A Delsarte–Yudin test of the axes through a Reed–Solomon code of length 5 and dimension 3 over GF(9) as a ground state of 1/(r² + 1)² on ℝP³⁹

N = 729 undirected axes in ℝ⁴⁰ act as classical particles. Two at an angle θ have the distance r = sin θ. The energy E sums 1/(r² + 1)² over all 265356 pairs, and E₀ is its minimum. The candidate is the axes through the values of all polynomials of degree below 3 over GF(9) at 5 fixed points, with each symbol replaced by a vertex of a regular simplex in ℝ⁸ centred at 0 and the whole vector normalized.

Bounds are rounded outwards (lower ones down, upper ones up). Unlike other decimals, differences from a bound (also as percentages) use its printed value, and shares of the slack are rounded so that they add up.

Words that differ in w places have the inner product 1 − (9/40)w. Any 3 symbols determine a word, so inclusion–exclusion counts its partners as 80 at w = 3, 240 at w = 4, 408 at w = 5. For axes these inner products are squared.

With t = cos²θ, a pair has f(t) = 1/(2 − t)². The zonal polynomials of ℝP³⁹ are P₁ = (40t − 1)/39, P₂ = (616t² − 84t + 1)/533, P₃ = (32384t³ − 10120t² + 660t − 5)/22919, P₄ = (382720t⁴ − 206080t³ + 30912t² − 1288t + 7)/206271, P₅ = (2795520t⁵ − 2246400t⁴ + 582400t³ − 56000t² + 1680t − 7)/1077193, … Decimals are calculated from unrounded values, and then rounded.
t | partners n | f | P₁ | P₂ | P₃ | P₄ | P₅
1/100 | 240 | 10000/39601 | −1/65 | 277/666250 | 2.7069×10⁻⁵ | −1.4501×10⁻⁵ | 4.4191×10⁻⁶
1/64 | 408 | 4096/16129 | −1/104 | −83/272896 | 6073/46938112 | −3.0743×10⁻⁵ | 7.1190×10⁻⁶
169/1600 | 80 | 0.2786558 | 43/520 | −0.0018762 | −0.00043766 | 9.9954×10⁻⁵ | −1.0089×10⁻⁵
So E/N = ½ Σ n f = 93.25481. The candidate's structure factors S_k = 1 + Σ n P_k are S₁ = 0, S₂ = 0.82560, S₃ = 1.0243, S₄ = 0.99197, S₅ = 1.0032, so it's a 1-design. Any configuration's S_k are sums of squares, and for h = Σ c_k P_k,
2E/N = 729c₀ − h(1) + Σ n (f − h) + Σ_(k≥1) c_k S_k.
A bound needs h ≤ f and c₁, c₂, … ≥ 0.

Interpolating f at its own 1/100, 1/100, 1/64, 1/64, 169/1600, 169/1600 gives Newton coefficients 10000/39601, 0.2537878, 0.1920209, 0.1290828, 0.08600963, 0.05483561, and h = 0.2566129 + 0.2717674 P₁ + 0.2030999 P₂ + 0.126689 P₃ + 0.06546842 P₄ + 0.02112971 P₅. It proves E₀/N ≥ 93.0630, and misses the candidate by (c₂S₂ + c₃S₃ + c₄S₄ + c₅S₅)/2 ≈ 0.192.

With S₁ = 0 the 728 partners have the mean t = 53/2240, so Jensen's inequality suggests a tangent nearby. At t = 1/42, f = 1764/6889 and f′ = 148176/571787, so the tangent is h = 0.2563689 + 0.2526668 P₁. The slack f − h = (1764/571787)(t − 1/42)²(251 − 84t)/(2 − t)² is nonnegative on [0, 1). Hence E₀/N ≥ (729c₀ − h(1))/2 ≈ (729 × 0.2563689 − 291060/571787)/2, and
93.1919 ≤ E₀/N ≤ 93.2549.

These bounds differ by 0.0630, which is 41% of the 0.152 saved over random positions. Of the slack, 7.1% comes from t = 1/100, 4.2% from t = 1/64 and 88.7% from t = 169/1600.